From DQG towards DQG+T1+T2, one inequality at a time: isoxazole (C₃H₃NO), (8e, 8o)

The model geometry is planar Cs, with these bond lengths in Å: C1–C2 1.41; C1–C3 1.36; C2–N 1.30; N–O 1.35; C3–O 1.33; C1–H1 1.07; C2–H2 1.07; C3–H3 1.07. Angles: C3–C1–C2 103°, N–C2–C1 111°, H1–C1–C2 128°, H2–C2–C1 129°, H3–C3–C1 133°. H is the Coulomb Hamiltonian of 8 electrons in the 8 natural orbitals of a ¹A′ CASSCF/cc-pVDZ solution, with 14 inner orbitals (13 a′, 1 a″) kept full. This finite model is defined by its integrals in double precision, and its lower bounds say nothing about the continuum.

Orbitals (Cs labels; main atomic weights):
1 (a′): σ(C3–O, C1–H1); O 2p 35%, C3 2p 18%, C1 2p 15%
2 (a′): σ(C3–O, C1–H1); H1 1s 28%, O 2p 25%, C1 2p 24%
3 (a″): π(C–C); C1 2p 46%, C2 2p 30%
4 (a″): π(C2–N, C1–C3); N 2p 45%, C3 2p 26%
5 (a″): π*(C–N, N–O, C–O); N 2p 34%, C3 2p 27%, C2 2p 24%
6 (a″): π*(C–C); C1 2p 41%, C2 2p 27%, C3 2p 23%
7 (a′): σ*(C3–O, C1–H1); H1 1s 27%, C3 2p 19%, O 2p 14%
8 (a′): σ*(C3–O, C1–H1); H1 1s 27%, C3 2p 19%, C1 2p 15%

The determinant Φ with occupations |22220000⟩ lies at −244.6051 hartree. E is H's lowest singlet eigenvalue, in millihartree (mEh) from there, and −E will be called the correlation energy. Starting from the DQG lower bound, how much does each short violated inequality of type T1 or T2 buy?

Energy bounds are rounded outwards (lower ones down, upper ones up). The gaps and percentages that follow come from the printed numbers.

⟨H⟩ is linear in the one- and two-electron density matrices (the moments), so its minimum under conditions that every state obeys is a lower bound, here certified in interval arithmetic. The minimizing moments are called the optimum. With annihilators a, occupations n = a†a and their total N, ⟨B†B⟩ ≥ 0 for any linear combination B of monomials aa (D), a†a† (Q) or a†a (G). For aaa (T1) or a†aa (T2), the three-electron terms cancel in ⟨B†B + BB†⟩ ≥ 0. The moments are spin-invariant, and obey the sum rules ⟨X(N − 8)⟩ = ⟨XS_z⟩ = 0 for X = 1 or a†a.

Full CI (900 ¹A′ functions) gives a state Ψ with the leading weights |22220000⟩ 0.911, |22202000⟩ 0.028, |22111100⟩ 0.023, |22020200⟩ 0.0087, |11220011⟩ 0.0064, |22022000⟩ 0.0030 and occupations 1.983, 1.982, 1.946, 1.906, 0.093, 0.055, 0.018, 0.017. Ψ proves E ≤ −94.1700 and is numerically exact, so a lower bound's gap to that is its own slack. DQG gives E ≥ −103.68, a gap of 10% of the correlation energy, and DQG+T1+T2 gives E ≥ −94.3546 (0.20%, in 3.9 s). Each step below finds a few monomials that expose a violation in the last optimum, imposes the condition on all their combinations (a small block of its matrix), and minimizes again. Progress is given as a share of the way from DQG to DQG+T1+T2. Moments are uncertified, and those of the DQG optimum include the occupations 1.981, 1.979, 1.937, 1.902, 0.097, 0.063, 0.021, 0.019.

Step 1. The optimum violates T1 on orbitals 3 [π(C–C)], 4 [π(C2–N, C1–C3)] and 5 [π*(C–N, N–O, C–O)]. Take B₁ = a₅↓a₄↑a₃↑ and B₂ = a₅↑a₄↓a₃↑ (braces are anticommutators).
rounded mean of | Ψ | DQG
{B₁†, B₁} = n₃↑n₄↑n₅↓ + (1−n₃↑)(1−n₄↑)(1−n₅↓) = 1 − n₃↑ − n₄↑ − n₅↓ + n₃↑n₄↑ + n₃↑n₅↓ + n₄↑n₅↓ | 0.0039 | 0.0028
{B₂†, B₂} = n₃↑n₄↓n₅↑ + (1−n₃↑)(1−n₄↓)(1−n₅↑) | 0.0068 | 0.0008
{B₁†, B₂} = [n₃↑ + (1−n₃↑)]a†₄↑a†₅↓a₅↑a₄↓ = a†₄↑a†₅↓a₅↑a₄↓ | 0.0031 | 0.0047
In the last column the cross term's size exceeds the Cauchy–Schwarz limit √(0.0028×0.0008) = 0.0015. For B = B₁ − B₂, ⟨B†B + BB†⟩ = 0.0028 + 0.0008 − 2×0.0047 = −0.0058, against 0.0045 in Ψ. Then E ≥ −103.54, up by 0.14, and 1.5% of the way.

Step 2. The optimum violates T1 on orbitals 3 [π(C–C)], 4 [π(C2–N, C1–C3)] and 6 [π*(C–C)]. Take B₁ = a₆↑a₄↓a₄↑ and B₂ = a₆↑a₃↓a₃↑.
rounded mean of | Ψ | after step 1
{B₁†, B₁} = n₄↑n₄↓n₆↑ + (1−n₄↑)(1−n₄↓)(1−n₆↑) = 1 − n₄↑ − n₄↓ − n₆↑ + n₄↑n₄↓ + n₄↑n₆↑ + n₄↓n₆↑ | 0.0389 | 0.0352
{B₂†, B₂} = n₃↑n₃↓n₆↑ + (1−n₃↑)(1−n₃↓)(1−n₆↑) | 0.0071 | 0.0058
{B₁†, B₂} = [n₆↑ + (1−n₆↑)]a†₄↑a†₄↓a₃↓a₃↑ = a†₄↑a†₄↓a₃↓a₃↑ | 0.0140 | 0.0180
In the last column the cross term's size exceeds the Cauchy–Schwarz limit √(0.0352×0.0058) = 0.0143. For B = B₁ − 2B₂, ⟨B†B + BB†⟩ = 0.0352 + 4×0.0058 − 4×0.0180 = −0.0136, against 0.0113 in Ψ. Then E ≥ −103.44, up by 0.10, and 2.6% of the way.

Step 3. The optimum violates T2 on orbitals 3 [π(C–C)], 5 [π*(C–N, N–O, C–O)] and 6 [π*(C–C)]. Take B₁ = a†₆↓a₆↑a₅↑ and B₂ = a†₃↓a₅↑a₃↑.
rounded mean of | Ψ | after step 2
{B₁†, B₁} = n₅↑n₆↑(1−n₆↓) + (1−n₅↑)(1−n₆↑)n₆↓ = n₆↓ + n₅↑n₆↑ − n₅↑n₆↓ − n₆↑n₆↓ | 0.0041 | 0.0027
{B₂†, B₂} = n₃↑(1−n₃↓)n₅↑ + (1−n₃↑)n₃↓(1−n₅↑) | 0.0068 | 0.0009
{B₁†, B₂} = −[n₅↑ + (1−n₅↑)]a†₃↓a†₆↑a₆↓a₃↑ = −a†₃↓a†₆↑a₆↓a₃↑ | −0.0035 | −0.0045
In the last column the cross term's size exceeds the Cauchy–Schwarz limit √(0.0027×0.0009) = 0.0016. For B = B₁ + B₂, ⟨B†B + BB†⟩ = 0.0027 + 0.0009 − 2×0.0045 = −0.0054, against 0.0039 in Ψ. Then E ≥ −103.32, up by 0.12, and 3.9% of the way.

Step 4. The optimum violates T1 on orbitals 2 [σ(C3–O, C1–H1)], 3 [π(C–C)] and 8 [σ*(C3–O, C1–H1)]. Take B₁ = a₈↓a₃↑a₂↑ and B₂ = a₈↑a₃↓a₂↑.
rounded mean of | Ψ | after step 3
{B₁†, B₁} = n₂↑n₃↑n₈↓ + (1−n₂↑)(1−n₃↑)(1−n₈↓) = 1 − n₂↑ − n₃↑ − n₈↓ + n₂↑n₃↑ + n₂↑n₈↓ + n₃↑n₈↓ | 0.0042 | 0.0009
{B₂†, B₂} = n₂↑n₃↓n₈↑ + (1−n₂↑)(1−n₃↓)(1−n₈↑) | 0.0040 | −0.0004
{B₁†, B₂} = [n₂↑ + (1−n₂↑)]a†₃↑a†₈↓a₈↑a₃↓ = a†₃↑a†₈↓a₈↑a₃↓ | 0.0002 | 0.0020
The last column's −0.0004 for B₂ is already impossible, and the cross term makes it worse. For B = B₁ − B₂, ⟨B†B + BB†⟩ = 0.0009 − 0.0004 − 2×0.0020 = −0.0035, against 0.0078 in Ψ. Then E ≥ −103.32, with no visible gain.

Step 5. The optimum violates T2 on orbitals 3 [π(C–C)], 4 [π(C2–N, C1–C3)], 5 [π*(C–N, N–O, C–O)] and 6 [π*(C–C)]. Take B₁ = a†₅↓a₆↑a₄↑, B₂ = a†₆↓a₅↑a₄↑ and B₃ = a†₃↓a₄↑a₃↑.
rounded mean of | Ψ | after step 4
{B₁†, B₁} = n₄↑(1−n₅↓)n₆↑ + (1−n₄↑)n₅↓(1−n₆↑) = n₅↓ − n₄↑n₅↓ + n₄↑n₆↑ − n₅↓n₆↑ | 0.0394 | 0.0387
{B₂†, B₂} = n₄↑n₅↑(1−n₆↓) + (1−n₄↑)(1−n₅↑)n₆↓ | 0.0072 | 0.0071
{B₃†, B₃} = n₃↑(1−n₃↓)n₄↑ + (1−n₃↑)n₃↓(1−n₄↑) | 0.0039 | 0.0040
{B₁†, B₂} = −[n₄↑ + (1−n₄↑)]a†₆↑a†₆↓a₅↓a₅↑ = −a†₆↑a†₆↓a₅↓a₅↑ | −0.0136 | −0.0170
{B₁†, B₃} = −[n₄↑ + (1−n₄↑)]a†₃↓a†₆↑a₅↓a₃↑ = −a†₃↓a†₆↑a₅↓a₃↑ | 0.0017 | 0.0028
{B₂†, B₃} = −[n₄↑ + (1−n₄↑)]a†₃↓a†₅↑a₆↓a₃↑ = −a†₃↓a†₅↑a₆↓a₃↑ | 0.0017 | 0.0028
For B = B₁ + 2B₂ − B₃, the last column gives ⟨B†B + BB†⟩ = 0.0387 + 4×0.0071 + 0.0040 − 4×0.0170 − 2×0.0028 − 4×0.0028 = −0.0137, against 0.0075 in Ψ. Then E ≥ −103.13, up by 0.19, and 5.9% of the way.

Step 6. The optimum violates T1 on orbitals 3 [π(C–C)], 4 [π(C2–N, C1–C3)], 5 [π*(C–N, N–O, C–O)] and 6 [π*(C–C)]. Take B₁ = a₅↓a₅↑a₃↑ and B₂ = a₆↑a₅↓a₄↑.
rounded mean of | Ψ | after step 5
{B₁†, B₁} = n₃↑n₅↑n₅↓ + (1−n₃↑)(1−n₅↑)(1−n₅↓) = 1 − n₃↑ − n₅↑ − n₅↓ + n₃↑n₅↑ + n₃↑n₅↓ + n₅↑n₅↓ | 0.0391 | 0.0388
{B₂†, B₂} = n₄↑n₅↓n₆↑ + (1−n₄↑)(1−n₅↓)(1−n₆↑) | 0.0064 | 0.0017
{B₁†, B₂} = −[n₅↓ + (1−n₅↓)]a†₃↑a†₅↑a₆↑a₄↑ = −a†₃↑a†₅↑a₆↑a₄↑ | 0.0126 | 0.0118
In the last column the cross term's size exceeds the Cauchy–Schwarz limit √(0.0388×0.0017) = 0.0081. For B = B₁ − 3B₂, ⟨B†B + BB†⟩ = 0.0388 + 9×0.0017 − 6×0.0118 = −0.0167, against 0.0211 in Ψ. Then E ≥ −103.06, up by 0.07, and 6.6% of the way.

Step 7. The optimum violates T1 on orbitals 3 [π(C–C)], 4 [π(C2–N, C1–C3)], 5 [π*(C–N, N–O, C–O)] and 6 [π*(C–C)]. Take B₁ = a₆↑a₄↑a₃↑ and B₂ = a₅↑a₄↑a₃↑.
rounded mean of | Ψ | after step 6
{B₁†, B₁} = n₃↑n₄↑n₆↑ + (1−n₃↑)(1−n₄↑)(1−n₆↑) = 1 − n₃↑ − n₄↑ − n₆↑ + n₃↑n₄↑ + n₃↑n₆↑ + n₄↑n₆↑ | 0.0005 | −0.0001
{B₂†, B₂} = n₃↑n₄↑n₅↑ + (1−n₃↑)(1−n₄↑)(1−n₅↑) | 0.0001 | −0.0002
{B₁†, B₂} = [n₃↑n₄↑ − (1−n₃↑)(1−n₄↑)]a†₆↑a₅↑ = −(1 − n₃↑ − n₄↑)a†₆↑a₅↑ | 0.0002 | 0.0014
The last column's −0.0002 for B₂ is already impossible, and the cross term makes it worse. For B = B₁ − B₂, ⟨B†B + BB†⟩ = −0.0001 − 0.0002 − 2×0.0014 = −0.0031, against 0.0002 in Ψ. Then E ≥ −102.94, up by 0.12, and 7.9% of the way.

Step 8. The optimum violates T1 on orbitals 3 [π(C–C)], 4 [π(C2–N, C1–C3)], 5 [π*(C–N, N–O, C–O)] and 6 [π*(C–C)]. Take B₁ = a₆↓a₆↑a₄↑, B₂ = a₆↓a₅↑a₄↑ and B₃ = a₆↓a₅↑a₃↑.
rounded mean of | Ψ | after step 7
{B₁†, B₁} = n₄↑n₆↑n₆↓ + (1−n₄↑)(1−n₆↑)(1−n₆↓) = 1 − n₄↑ − n₆↑ − n₆↓ + n₄↑n₆↑ + n₄↑n₆↓ + n₆↑n₆↓ | 0.0393 | 0.0395
{B₂†, B₂} = n₄↑n₅↑n₆↓ + (1−n₄↑)(1−n₅↑)(1−n₆↓) | 0.0164 | 0.0148
{B₃†, B₃} = n₃↑n₅↑n₆↓ + (1−n₃↑)(1−n₅↑)(1−n₆↓) | 0.0062 | 0.0028
{B₁†, B₂} = [n₄↑n₆↓ − (1−n₄↑)(1−n₆↓)]a†₆↑a₅↑ = −(1 − n₄↑ − n₆↓)a†₆↑a₅↑ | 0.0075 | 0.0079
{B₁†, B₃} = [n₆↓ + (1−n₆↓)]a†₄↑a†₆↑a₅↑a₃↑ = a†₄↑a†₆↑a₅↑a₃↑ | −0.0126 | −0.0117
{B₂†, B₃} = [n₅↑n₆↓ − (1−n₅↑)(1−n₆↓)]a†₄↑a₃↑ = −(1 − n₅↑ − n₆↓)a†₄↑a₃↑ | 0.0015 | 0.0029
For B = B₁ − B₂ + 2B₃, the last column gives ⟨B†B + BB†⟩ = 0.0395 + 0.0148 + 4×0.0028 − 2×0.0079 − 4×0.0117 − 4×0.0029 = −0.0087, against 0.0091 in Ψ. Then E ≥ −102.74, up by 0.20, and 10% of the way.

Some later steps, taken in the same way:
step | type | the block's lowest eigenvalue | E ≥ | of the way | gap over −E
10 | T2 | −0.0014 | −102.64 | 11% | 9.0%
15 | T2 | −0.0010 | −102.43 | 13% | 8.8%
20 | T1 | −0.0012 | −102.25 | 15% | 8.6%
30 | T1 | −0.00059 | −102.00 | 18% | 8.3%
40 | T1 | −0.00031 | −101.92 | 19% | 8.2%

At step 10, withdrawing the block of step 1, 2, 3, 4, 5, 6, 7 or 8 would cost under 0.01, 0.05, under 0.01, under 0.01, 0.26, 0.15, 0.26 or 0.30 mEh. After step 40, the whole matrices still have an eigenvalue of −0.0064 in T1 and −0.0097 in T2.